Lowest energy at 5/2 flux quanta per cell in a rectangular lattice with plane group pm

A spinless charge in the infinite plane has H = (−i∇ − A)² + V, with

V = 0.1 C₁ − 0.1 C₂ − 0.05 C₃
C₁ = cos y
C₂ = sin y
C₃ = cos x cos y

The coordinates are the phases bᵢ·r of the cell's reciprocal basis, so ∇² = ∂x² + 1.5∂y², with energies in units of ħ²b₁²/2m. Reciprocal vectors G = (h, j) have integer entries, and |G|² = h² + 1.5j². Lengths are in units of 1/b₁. The field B = curl A is uniform, and B times the cell's area is 2π × 5/2. Bound the bottom E₀ of the spectrum.

Bounds are rounded outwards (lower ones down, upper ones up) unless marked ≈, and the factors exp(−X/2) and √(1 − exp(−X)) below are rounded up. Percentages come from the printed numbers.

The cell's area is 4π²/√1.5, so B ≈ 0.487310501, and without V the Landau levels are (2n + 1)B. Term by term V ≥ −(0.1×1 + 0.1×1 + 0.05×1) = −0.25, and subdividing the cell proves V ≥ v = −0.181. Hence E₀ ≥ B + v ≥ 0.3063. By the diamagnetic inequality, E₀ is also at least its value with no field, which plane waves put above −0.0069. To mix the two, let K = (−i∇ − A)² ≥ B and write H = 0.9K + (0.1K + V). The bracket is at least the bottom of −0.1∇² + V, which plane waves put above −0.0551. So E₀ ≥ 0.9B − 0.0551 ≥ 0.3834, better than either.

Let P project on the lowest Landau level. It turns a wave exp(iG·r) into exp(−X/2) times a unitary, with X = |G|²/2B. These are the waves of V and V²:

wave | G² | sum of coefficients' sizes ≤ | X | exp(−X/2) ≤
C₁ | 1.5 | 1 | 1.539 | 0.464
C₂ | 1.5 | 1 | 1.539 | 0.464
C₃ | 2.5 | 1 | 2.565 | 0.278
C₄ = cos x | 1 | 1 | 1.026 | 0.599
C₅ = cos 2x | 4 | 1 | 4.10 | 0.129
C₆ = cos 2y | 6 | 1 | 6.156 | 0.047
C₇ = sin 2y | 6 | 1 | 6.156 | 0.047
C₈ = cos x cos 2y | 7 | 1 | 7.18 | 0.028
C₉ = cos x sin 2y | 7 | 1 | 7.18 | 0.028
C₁₀ = cos 2x cos 2y | 10 | 1 | 10.3 | 0.006

So ‖PVP‖ ≤ 0.1×0.464 + 0.1×0.464 + 0.05×0.278 = 0.1067. Each wave leaks out of the level with amplitude √(1 − exp(−X)), so the squared coupling to higher levels is at most (0.1×0.887 + 0.1×0.887 + 0.05×0.961)² ≤ 0.0509. It's also at most ‖PV²P‖, and
V² = 0.010625 − 0.005 C₄ + 0.000625 C₅ + 0.000625 C₆ − 0.01 C₇ − 0.005 C₈ + 0.005 C₉ + 0.000625 C₁₀
makes that at most 0.010625 + 0.005×0.599 + 0.000625×0.129 + 0.000625×0.047 + 0.01×0.047 + 0.005×0.028 + 0.005×0.028 + 0.000625×0.006 ≤ 0.0145. The two blocks of H are at least B − 0.1067 ≥ 0.38061 and 3B + v ≥ 1.28093. The 2×2 matrix with that diagonal and squared coupling 0.0145 gives E₀ ≥ 0.3647, which is no improvement. From above, the level's Gaussian state damps each wave by exp(−X). Centred at (1, 5/6)π, where C₁ ≈ −0.866, C₂ ≈ 0.500 and C₃ ≈ 0.866, it gives E₀ ≤ 0.4547.

The unitaries for (1, 0) and (0, 1) commute up to exp(±2πi × 2/5), so they reduce to 5×5 clock and shift matrices, times phases exp(iθ₁) and exp(iθ₂). Now let P keep N levels. At each θ, Ritz's method gives an upper bound. Any E < (2N + 1)B + v is a lower one if no eigenvalue falls below it on subtracting [PV²P − (PVP)²]/[(2N + 1)B + v − E] (Schur). The best state's energy is stationary in θ, so a grid of half-spacing δ misses it by at most ½Σ|V(G)|(|h| + |j|)²δ² ≈ 0.171δ², an allowance that the lower bounds include.

N | (2N + 1)B + v | E₀ ≥ | E₀ ≤ | width/(B − E₀) | allowance for θ | time
1 | 1.28 | 0.4132 | 0.4215 | 12% | 0.00021 | 0.1 s
2 | 2.26 | 0.4175 | 0.4213 | 5.5% | 2.3×10⁻⁵ | 0.3 s
4 | 4.20 | 0.41825 | 0.41863 | 0.55% | 2.6×10⁻⁶ | 1.6 s
8 | 8.10 | 0.4182939 | 0.4182985 | 0.0067% | 2.6×10⁻⁶ | 2.7 s
20 | 19.80 | 0.4182940 | 0.4182966 | 0.0038% | 2.6×10⁻⁶ | 15 s

So 0.4182940 ≤ E₀ ≤ 0.4182966, and the lattice lowers the energy by between 0.0690139 and 0.0690166. The lowest level's upper bound alone finds 95% of the proved 0.0690139. At other fields:

flux quanta | B | E₀ | B − E₀
0 | 0 | [−0.0069, −0.0068] | [0.0068, 0.0069]
2 | 0.38985 | [0.3310, 0.3313] | [0.0585, 0.0589]
5/2 | 0.487310501 | [0.4182940, 0.4182966] | [0.0690139, 0.0690166]
6 | 1.16955 | [1.0619, 1.0621] | [0.1074, 0.1077]